Barta and Temple with polynomials for a quadratic-plus-quartic potential in a disc

(a) A particle in the unit disc, with ψ = 0 on the boundary, has H = −∇² + V with V = 8r² − 4r⁴ (ħ²/2m = 1). E₀ is its lowest energy with angular momentum ℓ = 1. Enclose E₀.
(b) As in (a), with V = 12r² − 4r⁴.
(c) As in (a), with V = 30r² − 4r⁴.

Bounds are rounded outwards (lower ones down, upper ones up), the second level without V is rounded down, and energy variances are rounded up. Gaps and percentages come from the rounded numbers as printed.

(a) Writing ψ = re^(iθ)f(r) makes f a radial function in 4 dimensions, with ∇²f = f″ + 3f′/r and weight r³.

If f > 0 inside, Barta's inequality gives E₀ ≥ inf U, where U = Hf/f.

For f = (1 − r²)(1 − r²/2) = 1 − 3r²/2 + r⁴/2, Hf = 12 − 4r² − 16r⁴ + 10r⁶ − 2r⁸, and
  (2 − r²)(U − 12) = 28r² − 16r⁴ + 4r⁶ = 4r²(r² − 2)² + 12r² ≥ 0
so E₀ ≥ 12.

For f = (1 − r²)(1 − r² + 5r⁴/12) = 1 − 2r² + 17r⁴/12 − 5r⁶/12, Hf = 16 − 26r² + 58r⁶/3 − 9r⁸ + 5r¹⁰/3, and
  (1 − r)(1 + r)(12 − 12r² + 5r⁴)(U − 16) = 72r² − 272r⁴ + 312r⁶ − 108r⁸ + 20r¹⁰ = r²(r² − 1/2)²[(1 − r²)(68 − 20r²) + 96/7] + (961/7)r²(r² − 19/31)² ≥ 0
so E₀ ≥ 16.

Without V the second level of this sector is j² > 49, with j the second zero of the Bessel function of order 1. As
  V = 8r² − 4r⁴ = r²(8 − 4r²) ≥ 0
H's second level is E₁ ≥ 49 = ρ. If E₁ ≥ ρ, then (H − E₀)(H − ρ) ≥ 0, so a state of mean energy η < ρ and variance σ² gives Temple's bounds η − σ²/(ρ − η) ≤ E₀ ≤ η.

For f = 1 − 3r²/2 + r⁴/2, (H − 17)f = −5 + 43r²/2 − 49r⁴/2 + 10r⁶ − 2r⁸. Averaging over the normalized measure, ⟨rⁿ⟩ = 4/(n + 4). Then
  ‖f‖² = ⟨1 − 3r² + 13r⁴/4 − 3r⁶/2 + r⁸/4⟩ = 1 − 2 + 13/8 − 3/5 + 1/12 = 13/120
  (f, (H − 17)f) = ⟨−5 + 29r² − 237r⁴/4 + 115r⁶/2 − 117r⁸/4 + 8r¹⁰ − r¹²⟩ = −5 + 58/3 − 237/8 + 23 − 39/4 + 16/7 − 1/4 = −1/168
  ‖(H − 17)f‖² = ⟨25 − 215r² + 2829r⁴/4 − 2307r⁶/2 + 4201r⁸/4 − 576r¹⁰ + 198r¹² − 40r¹⁴ + 4r¹⁶⟩ = 25 − 430/3 + 2829/8 − 2307/5 + 4201/12 − 1152/7 + 99/2 − 80/9 + 4/5 = 2053/2520
so η = 17 + (−1/168)/(13/120) = 1542/91 and σ² = (2053/2520)/(13/120) − (5/91)² < 7.52. Thus E₀ ≥ 1542/91 − 7.52/(49 − 1542/91) > 16.710.

So 16.710 ≤ E₀ ≤ 16.946, a gap of 1.6% of the kinetic energy (14.7). Numerically (uncertified) E₀ ≈ 16.7416. On the same scale the lower bounds 12.000, 16.000 and 16.710 miss it by 32%, 5.0% and 0.21%, and the upper by 1.4%.

(b) For f = (1 − r²)(1 − r²/2) = 1 − 3r²/2 + r⁴/2, Hf = 12 − 22r⁴ + 12r⁶ − 2r⁸, and
  (2 − r²)(U − 12) = 36r² − 20r⁴ + 4r⁶ = 4r²(r² − 5/2)² + 11r² ≥ 0
so E₀ ≥ 12.

For f = (1 − r²)(1 − 9r²/8 + 5r⁴/8) = 1 − 17r²/8 + 7r⁴/4 − 5r⁶/8, Hf = 17 − 30r² + r⁴/2 + 59r⁶/2 − 29r⁸/2 + 5r¹⁰/2, and
  (1 − r)(1 + r)(8 − 9r² + 5r⁴)(U − 50/3) = 8/3 + 130r²/3 − 688r⁴/3 + 958r⁶/3 − 116r⁸ + 20r¹⁰ = (r² − 1/2)²[20r²(r² − 12/5)² + 83/8 + 1547r²/15] + (21/8)(r² − 1/6)² ≥ 0
so E₀ ≥ 50/3 > 16.6666.

As
  V = 12r² − 4r⁴ = r²(12 − 4r²) ≥ 0
H's second level is E₁ ≥ 49 = ρ.

For f = 1 − 2r² + 4r⁴/3 − r⁶/3, (H − 18)f = −2 + 16r² − 36r⁴ + 30r⁶ − 28r⁸/3 + 4r¹⁰/3. Averaging over the normalized measure, ⟨rⁿ⟩ = 4/(n + 4). Then
  ‖f‖² = ⟨1 − 4r² + 20r⁴/3 − 6r⁶ + 28r⁸/9 − 8r¹⁰/9 + r¹²/9⟩ = 1 − 8/3 + 10/3 − 12/5 + 28/27 − 16/63 + 1/36 = 293/3780
  (f, (H − 18)f) = ⟨−2 + 20r² − 212r⁴/3 + 124r⁶ − 368r⁸/3 + 72r¹⁰ − 226r¹²/9 + 44r¹⁴/9 − 4r¹⁶/9⟩ = −2 + 40/3 − 106/3 + 248/5 − 368/9 + 144/7 − 113/18 + 88/81 − 4/45 = 13/5670
  ‖(H − 18)f‖² = ⟨4 − 64r² + 400r⁴ − 1272r⁶ + 6880r⁸/3 − 2464r¹⁰ + 4844r¹²/3 − 656r¹⁴ + 1504r¹⁶/9 − 224r¹⁸/9 + 16r²⁰/9⟩ = 4 − 128/3 + 200 − 2544/5 + 6880/9 − 704 + 1211/3 − 1312/9 + 1504/45 − 448/99 + 8/27 = 89/1485
so η = 18 + (13/5670)/(293/3780) = 15848/879 and σ² = (89/1485)/(293/3780) − (26/879)² < 0.773. Thus E₀ ≥ 15848/879 − 0.773/(49 − 15848/879) > 18.0046.

So 18.0046 ≤ E₀ ≤ 18.0296, a gap of 0.17% of the kinetic energy (14.8). Numerically (uncertified) E₀ ≈ 18.02085. On the same scale the lower bounds 12.0000, 16.6666 and 18.0046 miss it by 41%, 9.2% and 0.11%, and the upper by 0.059%.

(c) For f = (1 − r²)(1 − 8r²/5 + 6r⁴/5) = 1 − 13r²/5 + 14r⁴/5 − 6r⁶/5, Hf = 104/5 − 186r²/5 − 122r⁴/5 + 472r⁶/5 − 236r⁸/5 + 24r¹⁰/5, and
  (1 − r)(1 + r)(5 − 8r² + 6r⁴)(U − 20) = 4 + 74r² − 402r⁴ + 592r⁶ − 236r⁸ + 24r¹⁰ = r²(r² − 1/2)²[(1 − r²)(188 − 24r²) + 186] + 25(r² − 2/5)² + r²/2 ≥ 0
so E₀ ≥ 20.

As
  V = 30r² − 4r⁴ = r²(30 − 4r²) ≥ 0
H's second level is E₁ ≥ 49 = ρ.

For f = 1 − 9r²/4 + 7r⁴/4 − r⁶/2, (H − 24)f = −6 + 42r² − 179r⁴/2 + 147r⁶/2 − 22r⁸ + 2r¹⁰. Averaging over the normalized measure, ⟨rⁿ⟩ = 4/(n + 4). Then
  ‖f‖² = ⟨1 − 9r²/2 + 137r⁴/16 − 71r⁶/8 + 85r⁸/16 − 7r¹⁰/4 + r¹²/4⟩ = 1 − 3 + 137/32 − 71/20 + 85/48 − 1/2 + 1/16 = 31/480
  (f, (H − 24)f) = ⟨−6 + 111r²/2 − 389r⁴/2 + 2811r⁶/8 − 365r⁸ + 1799r¹⁰/8 − 319r¹²/4 + 29r¹⁴/2 − r¹⁶⟩ = −6 + 37 − 389/4 + 2811/20 − 365/3 + 257/4 − 319/16 + 29/9 − 1/5 = −23/720
  ‖(H − 24)f‖² = ⟨36 − 504r² + 2838r⁴ − 8400r⁶ + 57793r⁸/4 − 30057r¹⁰/2 + 38033r¹²/4 − 3592r¹⁴ + 778r¹⁶ − 88r¹⁸ + 4r²⁰⟩ = 36 − 336 + 1419 − 3360 + 57793/12 − 30057/7 + 38033/16 − 7184/9 + 778/5 − 16 + 2/3 = 1679/5040
so η = 24 + (−23/720)/(31/480) = 2186/93 and σ² = (1679/5040)/(31/480) − (46/93)² < 4.92. Thus E₀ ≥ 2186/93 − 4.92/(49 − 2186/93) > 23.312.

So 23.312 ≤ E₀ ≤ 23.506, a gap of 1.3% of the kinetic energy (15.3). Numerically (uncertified) E₀ ≈ 23.4162. On the same scale the lower bounds 20.000 and 23.312 miss it by 22% and 0.68%, and the upper by 0.59%.